Carrying a lower bound's operators from one molecule to another: 4 electrons in 3 orbitals of CuF(CN)₂ with its Cu–F bond stretched to 2.65 Å

CuF(CN)₂, trigonal planar at the metal, with its Cu–F bond stretched from 1.74 to 2.65 Å. Bond lengths in Å: Cu–C3, Cu–C5 1.83. We keep 4 electrons in 3 localized RHF/def2-SVP orbitals, and freeze the other 60. Filled in the mean field: 1 = d(Cu), 2 = p(F). Empty: 3 = σ*(C3–Cu–C5).

Let a_p and b_p remove an up and a down electron from orbital p, and E_pq = a_p†a_q + b_p†b_q. Then H = Σ h_pq E_pq + ½ Σ (pq|rs) (E_pq E_rs − δ_qr E_ps) is defined by these rounded integrals, with h_pq = h_qp and (pq|rs) = (qp|rs) = (rs|pq). Any others are set to zero. That can drop small repulsion integrals, apart from their mean field, which we add to h. With that and the rounding, this H is only a model of the active space. Energies are in millihartree.
h11 = −2471, h22 = −1669, h33 = −1891, h23 = −115
(11|11) = 1078, (11|22) = 244, (11|33) = 642, (22|22) = 741, (22|33) = 263, (33|33) = 517
(12|12) = 3, (13|13) = 24, (23|23) = 86
(11|23) = 143, (22|23) = −163, (33|23) = 86
(12|13) = 8

E₀ is the lowest energy of this finite-basis H for 4 electrons with total spin 0. ⟨H⟩ is linear in the moments γ_pq = ⟨E_pq⟩ and Γ(pq|rs) = ⟨E_pq E_rs⟩ − δ_qr γ_ps, the spin-free one- and two-electron reduced density matrices (RDMs). As H is real, we can take the state to be real, with γ_pq = γ_qp and Γ(pq|rs) = Γ(rs|pq) = Γ(qp|sr). Minimizing ⟨H⟩ over all values of the moments that meet a chosen set of necessary conditions is a semidefinite program, and gives a lower bound (the variational 2-RDM method, or bootstrap).

Our operators are the excitations E_pq, the triplet excitations M_pq = √6 b_p†a_q, the singlet pairs S_pq = b_q a_p + b_p a_q, the triplet pairs T_pq = √6 a_q a_p, the hole pairs S† and T†, and c_p = √2 a_p and c†. The square roots only clear fractions. Averaging a state over all directions of its spin leaves γ and Γ unchanged, so we always do so, for trial states too. Then γ and Γ determine the averages of our operators' products. Normal ordering gives
⟨E_pq†E_rs⟩ = δ_pr γ_qs + Γ(qp|rs)
⟨M_pq†M_rs⟩ = 3δ_pr γ_qs − Γ(qp|rs) − 2Γ(qs|rp)
⟨S_pq†S_rs⟩ = Γ(pr|qs) + Γ(ps|qr)
For holes, add 2δ_pq w_rs + 2δ_rs w_pq − δ_ps w_rq − δ_rq w_ps to each Γ(pq|rs), where w = δ − γ.

The N-representability conditions that we impose are:
- Sum rules, two for the number of electrons and one for the total spin: Σ γ_pp = 4, Σ_r Γ(pq|rr) = 3γ_pq and Σ_r Γ(pr|rq) = 0.
- Box bounds: 0 ≤ γ_pp ≤ 2, 0 ≤ Γ(pp|qq) ≤ 4, and any other γ is within ±1 and Γ within ±2.
- ⟨A†A⟩ ≥ 0 for each single operator A above.
- The square O†O has ⟨O†O⟩ ≥ 0 for every real combination O of the operators in a chosen basis, so that their moment matrix ⟨A†B⟩ is positive semidefinite. It has a block for each type of operator, and the constant 1 counts as type E. Complete blocks give the P (S, T), Q (S†, T†) and G (E, M) conditions. With only two holes, Q alone would already be exact.

This H is small enough to diagonalize, so we do that first. To make a trial state, we take the main kets of the exact lowest state, and optimize and round their amplitudes. This trial state, which we don't normalize, gives an upper bound. In its kets, pq creates the singlet pair a_p†b_q† + a_q†b_p†, and pp creates a_p†b_p†.
ψ = 100|11 22⟩ + 43|11 23⟩ − 33|11 33⟩ − 3|22 33⟩
Its energy is U ≈ −5520.072, and its correlation energy, counted from its first ket, is 29. The orbitals hold 2.00, 1.60 and 0.40 electrons. By the gap we mean U minus the lower bound, and by a gain or loss a rise or fall of the lower bound. We also solve with complete blocks beforehand, and use that bound and E₀ to judge our progress and decide when to stop.

We start with these operators in the basis:
Complete blocks: E, M, S, T†
The bound is then −5613.7.

At each step we look for single operators or small groups that would rule out the current minimizer, and shortlist them, mainly by cheap estimates that use ψ. We try each candidate by solving again, and keep the one that raises the bound most per operator. Those that we show or work through are picked afterwards: the winner, and a sample that favours large gains and violations. Choices are made before rounding, and ties or very near ties are broken arbitrarily. Gains, losses and computed bounds follow from the rounded gaps, so a very small gain or loss shows as zero. Moments, matrix entries, weights and other diagnostics are each rounded from unrounded values, so they can disagree in the last digits, or show as zero when small. Numbers are computed in floating point unless they are called proved. Proved bounds are rounded outwards, and the windows between them come from the printed numbers, as do percentages. By the minimizer we mean the optimal moments, taken near their analytic centre if they aren't unique.

The dual solution is a certificate: it writes ⟨H⟩ as the bound plus nonnegative terms, such as weighted squares. A term's slack is its value in ψ, so the slacks add up to the gap and show where the bound, or ψ, falls short. In a tight certificate, an operator's square can therefore have a large weight only if the operator nearly annihilates ψ. A certificate's split into squares isn't unique, so squares that we quote in different places can come from different splits. If a square averages to −v at the minimizer, forcing it up to zero should raise the bound by about kv²/2, where k is its stiffness. A new operator often gains more than that, since it allows other squares too. One extra solve gives the stiffness of every square: 1/k = gᵀ(∇²Φ)⁻¹g, where g is the gradient of that average with respect to the independent moments, and Φ = −μ Σ log det is the interior-point solver's barrier, summed over the blocks and scalar inequalities, at the central path's point with μ = gap/200. These estimates can be a poor guide, so we leave them out at steps where box bounds account for much of the gap, and out of a step's table, or its set of worked examples, if that has an estimate far above the gap.

Step 1. The gap is 93.6. We try 7 candidates, and show 6.
Slack in each block or other part of the certificate, leaving out any that rounds to zero: single operators 3, E 84, M 7.
Terms with most slack, taking at most one from each block: the square of E22 − 0.29 E23 + 0.29 E33 − 1.69 + … with weight 593 has 84.
(a) The minimizer has Γ(11|11) = 1.43 (2.00 in ψ) and Γ(13|13) = −0.46 (−0.04 in ψ; coefficient 24 in ⟨H⟩, counting every term with this moment). For A = S11†, B = S33† and C = S23†,
⟨A†A⟩ = 4 − 4γ11 + 2Γ(11|11) = 0
⟨A†B⟩ = 2Γ(13|13) = −0.91, ⟨B†B⟩ = 4 − 4γ33 + 2Γ(33|33) = 1.34
⟨A†C⟩ = 2Γ(12|13) = −0.16, ⟨B†C⟩ = −2γ23 + 2Γ(23|33) = −0.45, ⟨C†C⟩ = 2 − γ22 − γ33 + Γ(22|33) + Γ(23|32) = 0.76
So O = A + 0.6B + 0.3C has ⟨O†O⟩ = −0.80, against 0.53 in ψ.
Adding S11†, S23† and S33† would give the enlarged matrix the lowest eigenvalue −0.56, whose eigenvector's square has stiffness 240, which suggests a gain of 38. They gain 11.4.
(b) The minimizer has γ23 = −0.04 (0.39 in ψ; coefficient −230 in ⟨H⟩), Γ(22|22) = 0.84 (1.35 in ψ), γ22 = 1.42, γ33 = 0.87, Γ(22|23) = 0.28, Γ(22|33) = 0.95 and Γ(23|32) = 0.09. For O = S22† − 0.6 S23†,
⟨O†O⟩ = [4 − 4γ22 + 2Γ(22|22)] + 0.36[2 − γ22 − γ33 + Γ(22|33) + Γ(23|32)] − 1.2[2Γ(22|23) − 2γ23] = 0.00 + 0.27 − 0.77 = −0.50, against 0.014 in ψ.
Adding S22† and S23† would give eigenvalue −0.37 and stiffness 2000, so we expect 137, except that a gain can't exceed the gap. They gain 57.8.
(c) The minimizer has Γ(11|11) = 1.43 (2.00 in ψ), Γ(13|13) = −0.46 (−0.04 in ψ; coefficient 24 in ⟨H⟩), γ11 = 1.71 and Γ(33|33) = 0.41. For O = S11† + 0.5 S33†,
⟨O†O⟩ = [4 − 4γ11 + 2Γ(11|11)] + 0.25[4 − 4γ33 + 2Γ(33|33)] + 2Γ(13|13) = 0.02 + 0.34 − 0.92 = −0.56, against 0.60 in ψ.
Adding S11† and S33† would give eigenvalue −0.46 and stiffness 130, so we expect 14. They gain 6.9.
Gains from other candidates: S11† and S22† → 0.2; S11†, S22† and S33† → 11.0; S11† and S23† → 0.8.
We keep S22† and S23†. To see why S22† and S23† go together, note that S22†|11 33⟩ = −S23†|11 23⟩. These kets have amplitudes −33 and 43 in ψ, so they cancel in S22† − 0.77 S23†. Its square averages to less than 0.0001 in ψ, against 0.29 for S22† alone. The new certificate has S23† in the square of S22† − 0.63 S23†, with weight 173.

In tables, O combines the new operators, and perhaps some already in the basis, so that its square has a negative average at the minimizer.

Steps 2 and 3, showing only what we keep:
step | gap | add | O | ⟨O†O⟩ | in ψ | gain
2 | 35.8 | S33† | S22† + 0.5 S33† | −0.72 | 0.078 | 32.5
3 | 3.33 | S11† | S11† + 0.8 S23† + 0.5 S33† | −0.60 | 0.043 | 3.33

With 4 operators added, the gap is 0.000. We stop here, and accept this gap against the 0.000 that complete blocks would leave. We try removing each operator in turn, and drop 24 that add little. We keep these, with a gap of 0.000:
Block M: M12, M13, M21, M31
Block S†: all but S12† and S13†

The sum-of-squares certificate for the conditions that we chose, rounded to rational numbers and verified in exact arithmetic, proves E₀ ≥ −5520.073. These are some of its main squares:
weight | operator | slack
228 | S22† − 0.55 S23† + 0.09 S33† + … | 0.0003
54 | S11† + 0.12 S23† + 0.08 S33† | <0.0001
39 | M12 − 0.56 M13 + 0.04 M21 + 0.04 M31 | <0.0001
26 | S23† + 0.43 S33† | <0.0001
Since S11† puts an electron into the nearly full d(Cu), it nearly annihilates ψ, and its square averages to only 0.0024 there.
Since M12 puts an electron into the nearly full d(Cu), it nearly annihilates ψ, and its square averages to only 0.0036 there.
Note that S23†|11 23⟩ = −S33†|11 22⟩. These kets have amplitudes 43 and 100 in ψ, so they cancel in S23† + 0.43 S33†. Its square averages to 0 in ψ, against 0.50 for S23† alone.

With the trial state, we have proved −5520.073 ≤ E₀ ≤ −5520.071, a window of 0.002, or 0.007% of ψ's correlation energy. Our earlier diagonalization gave E₀ ≈ −5520.072, so the lower bound is off by 0.001 and the upper by 0.001.

The next molecule: FeH(CO)₃⁻, tetrahedral at the metal, with its C7–O8 bond stretched from 1.15 to 2.25 Å. Bond lengths in Å: Fe–H 1.60; Fe–C3, Fe–C5, Fe–C7 1.84. We keep 4 electrons in 3 localized RHF/6-31G orbitals, and freeze the other 66. Filled in the mean field: 1 = s(C7), 2 = d(Fe) + p(C3) + p(C5) + p(C7). Empty: 3 = σ*(H–Fe–C7). We choose molecules whose active orbitals, when localized, have the same pattern of σ and π bonds, if any. We number each one's orbitals to match the last as well as we can, by their integrals and mean-field density, and carry each operator over by those numbers. H now has these integrals:
h11 = −1721, h22 = −1042, h33 = −995, h12 = 3, h13 = −24, h23 = 90
(11|11) = 554, (11|22) = 300, (11|33) = 397, (22|22) = 315, (22|33) = 342, (33|33) = 458
(12|12) = 29, (13|13) = 50, (23|23) = 93
(11|13) = 12, (11|23) = −83, (22|13) = 6, (22|23) = 40, (33|12) = 4, (33|13) = 7, (33|23) = 33
(12|13) = −36

As before, we first diagonalize H, solve with complete blocks, and make a trial state:
ψ = 100|11 22⟩ − 15|11 33⟩ − 3|22 33⟩
Its energy is U ≈ −3530.893, and its correlation energy, counted from its first ket, is 15.9. The orbitals hold 2.00, 1.96 and 0.05 electrons, each rounded separately.

With the same 8 operators, the bound is −3580.9 and the gap is 50.0. This is what removing some of them would lose, for the last H and for this one:
operator | loss before | loss now
M12 | 122.0 | 327
M21 | 0.026 | 0.1
M31 | 0.302 | 0.1
S22† | 850 | 172.1
S23† | 1052 | 28.1
S33† | 150.1 | 172.0

Step 1. The gap is 50.0. We try 22 candidates.
Terms with most slack: 8.0(2 + Γ(11|13)) has 16; 8.0(2 + Γ(12|33)) has 16; 4.0(2 − Γ(13|22)) has 8.
The off-diagonal moments that lower the minimizer's energy most, relative to ψ, are Γ(11|13) = −2 (0.00 in ψ; coefficient 24 in ⟨H⟩), γ13 = 0.67 (0.00 in ψ; coefficient −48 in ⟨H⟩) and Γ(12|33) = −2 (0.00 in ψ; coefficient 8 in ⟨H⟩).
As a check, we then solve for each operator not yet in block M, with these gains: M11 → 30.0; M22 → 14.0; M23 → 15.4; M32 → 7.6; M33 → 4.0.
And for each not yet in block S†: S12† → 16.0; S13† → 26.0.
The best of these is also the best of our candidates. We keep M11, which flips the spin in s(C7).

Step 2. The gap is 20.02. We try 22 candidates, and show 11.
Terms with most slack: 8.0(2 + Γ(12|33)) has 16.
(a) The minimizer has Γ(12|33) = −2 (0.00 in ψ; coefficient 8 in ⟨H⟩), γ22 = 1.95, γ33 = 0.05, Γ(12|21) = −1.95 and Γ(33|33) = 0.05. For O = E12 + E33,
⟨O†O⟩ = [γ22 + Γ(12|21)] + [γ33 + Γ(33|33)] + 2Γ(12|33) = 0.00 + 0.10 − 4.00 = −3.90, against 0.09 in ψ.
Adding E12 and E33 would constrain Γ(12|33), whose box-bound term has slack 16.0. They gain 15.89.
(b) The minimizer has Γ(12|23) = 2 (0.00 in ψ; coefficient 0 in ⟨H⟩) and Γ(13|22) = 2 (0.00 in ψ; coefficient 12 in ⟨H⟩). For A = S12† and B = S23†,
⟨A†A⟩ = 2 − γ11 − γ22 + Γ(11|22) + Γ(12|21) = 0
⟨A†B⟩ = −γ13 + Γ(12|23) + Γ(13|22) = 4, ⟨B†B⟩ = 2 − γ22 − γ33 + Γ(22|33) + Γ(23|32) = 0
So O = A − B has ⟨O†O⟩ = −8.0, against 0 in ψ.
Adding S12† would constrain Γ(12|23) and Γ(13|22), whose box-bound terms have slack 1.5 + 0.4 = 1.9. It gains 19.99.
(c) The minimizer has Γ(12|23) = 2 (0.00 in ψ; coefficient 0 in ⟨H⟩), Γ(13|22) = 2 (0.00 in ψ; coefficient 12 in ⟨H⟩), Γ(11|33) = 0.09, Γ(13|31) = −0.05 and Γ(22|22) = 1.95. For O = M13 + M22,
⟨O†O⟩ = [3γ33 − 2Γ(11|33) − Γ(13|31)] + [3γ22 − 3Γ(22|22)] − 2[2Γ(12|23) + Γ(13|22)] = 0.02 + 0.00 − 12.00 = −11.98, against less than 0.1 in ψ.
Adding M22 would constrain Γ(12|23) and Γ(13|22), whose box-bound terms have slack 1.5 + 0.4 = 1.9. It gains 19.99.
Gains from other candidates: E13 and E33 → 3.98; M23 → 19.88; M32 → 4.37; M33 → 19.99; S12, S13 and S23 → 19.92; S12 and S23 → 3.94; S13 and S23 → 15.96; S13† → 19.99.
We keep S12†.

With 2 operators added, the gap is 0.026. We stop here, and accept this gap against the 0.025 that complete blocks would leave. We try removing each operator in turn, but drop none.

The sum-of-squares certificate for the conditions that we chose, rounded to rational numbers and verified in exact arithmetic, proves E₀ ≥ −3530.919. These are some of its main squares:
weight | operator | slack
325 | S12† − 0.05 S11† + … | 0.007
152 | M12 + 0.33 M13 + 0.21 M21 − 0.04 M11 + … | 0.003
139 | S22† + 0.4 S11† + 0.17 S33† | 0.012
77 | S11† + 0.03 S33† | 0.002
Note that S22†|11 33⟩ = S33†|11 22⟩. These kets have amplitudes −15 and 100 in ψ, so they cancel in S22† + 0.15 S33†. Its square averages to 0 in ψ, against 0.088 for S22† alone.

With the trial state, we have proved −3530.919 ≤ E₀ ≤ −3530.893, a window of 0.026, or 0.16% of ψ's correlation energy. Our earlier diagonalization gave E₀ ≈ −3530.918, so the lower bound is off by 0.001 and the upper by 0.025.

Here is a summary, with the gap that each H has if we give it the final basis, or complete blocks:
molecule | gap at first | added | dropped | kept | gap then | with the final basis | with complete blocks
1 | 93.6 | 4 | 24 | 8 | 0.000 | 0.000 | 0.000
2 | 50.0 | 2 | 0 | 10 | 0.026 | 0.026 | 0.025